Two atoms in a one-dimensional trap with a point barrier

Atoms A and B of masses 4 and 1 move on a continuous line, each in a harmonic trap with ħ = ω = 1, at whose centre sits a fixed point barrier C. Pairs repel by gδ(x − x′), with g(AB) = 0.5, g(AC) = 3 and g(BC) = 10. E is the second level of even parity.

Bounds are rounded outwards (lower ones down, upper ones up). Gaps come from the printed numbers.

In mass-scaled coordinates this is a plane oscillator, where a pair of reduced mass μ makes a δ line of strength γ = g√μ: 0.5√(4/5) = 0.44721 for AB, 3√4 = 6.0000 for AC and 10√1 = 10.000 for BC. Each ordering fills a wedge of angle φ, with cos²φ = (4/5) × 4/4² = 1/5 (63.435°) for BAC, cos²φ = (4/5) × 1/1² = 4/5 (26.565°) for ABC and φ = 90° for ACB. Free levels are 1, 3, 3, 3, 5, 5, 5, 5, …, and hard cores on all three pairs give 1 + 180°/63.435° in BAC, so 3 ≤ E ≤ 3.838.

In the free states with (2, 0), (1, 1) and (0, 2) quanta along and across AB, √π V = 0.44721 × [[1, 0, 0], [0, 0, 0], [0, 0, 1/2]] + 6.0000 × [[9/25, −0.1131, 6/25], [−0.1131, 12/25, 0.3960], [6/25, 0.3960, 33/50]] + 10.000 × [[33/50, −0.3960, 6/25], [−0.3960, 12/25, 0.1131], [6/25, 0.1131, 9/25]] ≈ [[9.207, −4.639, 3.840], [−4.639, 7.680, 3.507], [3.840, 3.507, 7.784]], with eigenvalues 0.212, 11.156 and 13.303, so first order estimates 3 + 0.212/√π = 3.120.

Weinstein weakens each line by letting it act on only n Hermite modes. With G their free resolvent, each negative eigenvalue of 1/γ + G(ε) is a level lifted above ε. Take ε = 3.03 and the mode exp(−x²/2), which leaves 2.53 for the motion across. On one line G = Γ(−1.015)/2Γ(−0.515) = −9.3422. Between lines √π G = Σⱼ C(2j, j) 4⁻ʲ cos²ʲφ/(2j + 1 − ε):
AB and AC: −1/2.03 − (1/10)/0.03 + (3/200)/1.97 + (1/400)/3.97 + (7/16000)/5.97 + …, so the whole series gives G = −2.1539
AB and BC: −1/2.03 − (2/5)/0.03 + (6/25)/1.97 + (4/25)/3.97 + (14/125)/5.97 + …, so G = −7.6830
AC and BC: −1/2.03, so G = −0.2779.
On AB, AC and BC, 1/γ + G = [[2.2361 − 9.3422, −2.1539, −7.6830], [−2.1539, 0.1667 − 9.3422, −0.2779], [−7.6830, −0.2779, 0.1000 − 9.3422]], with eigenvalues −16.3, −9.03 and −0.182. Of four free levels under 3.03, one can stay, so E ≥ 3.03. At 3.08, [[−1.219, −0.972, −2.973], [−0.972, −3.288, −0.271], [−2.973, −0.271, −3.355]] lifts two of four, too few.

Rayleigh–Ritz with polynomials in each wedge's polar coordinates gives upper bounds. Gaps are relative to the shift from 3, about 0.130.
n | trial functions | lower | upper | gap | time
1 | 7 | 3.03 | 3.70 | 515% | 0.10 s
2 | 19 | 3.126 | 3.138 | 9.2% | 0.12 s
4 | 61 | 3.12963 | 3.13013 | 0.38% | 0.13 s
8 | 127 | 3.13000 | 3.13012 | 0.092% | 0.22 s
16 | 271 | 3.130084 | 3.130114 | 0.023% | 0.67 s
32 | 433 | 3.1301049 | 3.1301135 | 0.0066% | 1.9 s
So 3.1301049 ≤ E ≤ 3.1301135. Eight modes give 3.000 without AB (whose trial ⟨V⟩ is 0.126), 3.092 without AC (whose trial ⟨V⟩ is 0.021) and 3.114 without BC (whose trial ⟨V⟩ is 0.004).

The same methods enclose the other low levels of this symmetry.
level | free | bounds (lower at n = 8) | all cores hard
lowest | 1 | [2.7883, 2.7898] | 1 + 180°/90.000° ≈ 3.000 in ACB
third | 3 | [4.7175, 4.7223] | 3 + 180°/90.000° ≈ 5.000 in ACB
fourth | 3 | [4.73315, 4.73338] | 1 + 360°/90.000° ≈ 5.000 in ACB
fifth | 5 | [5.09639, 5.09654] | 3 + 180°/63.435° ≈ 5.838 in BAC
sixth | 5 | [5.178226, 5.178309] | 1 + 360°/63.435° ≈ 6.675 in BAC

Scaling all couplings:
g(AB), g(AC), g(BC) | lower at n = 16 | upper
0.05, 0.3, 1 | 3.0117972 | 3.0117973
0.25, 1.5, 5 | 3.0597161 | 3.0597203
1, 6, 20 | 3.274105 | 3.274170
5, 30, 100 | 3.649994 | 3.650012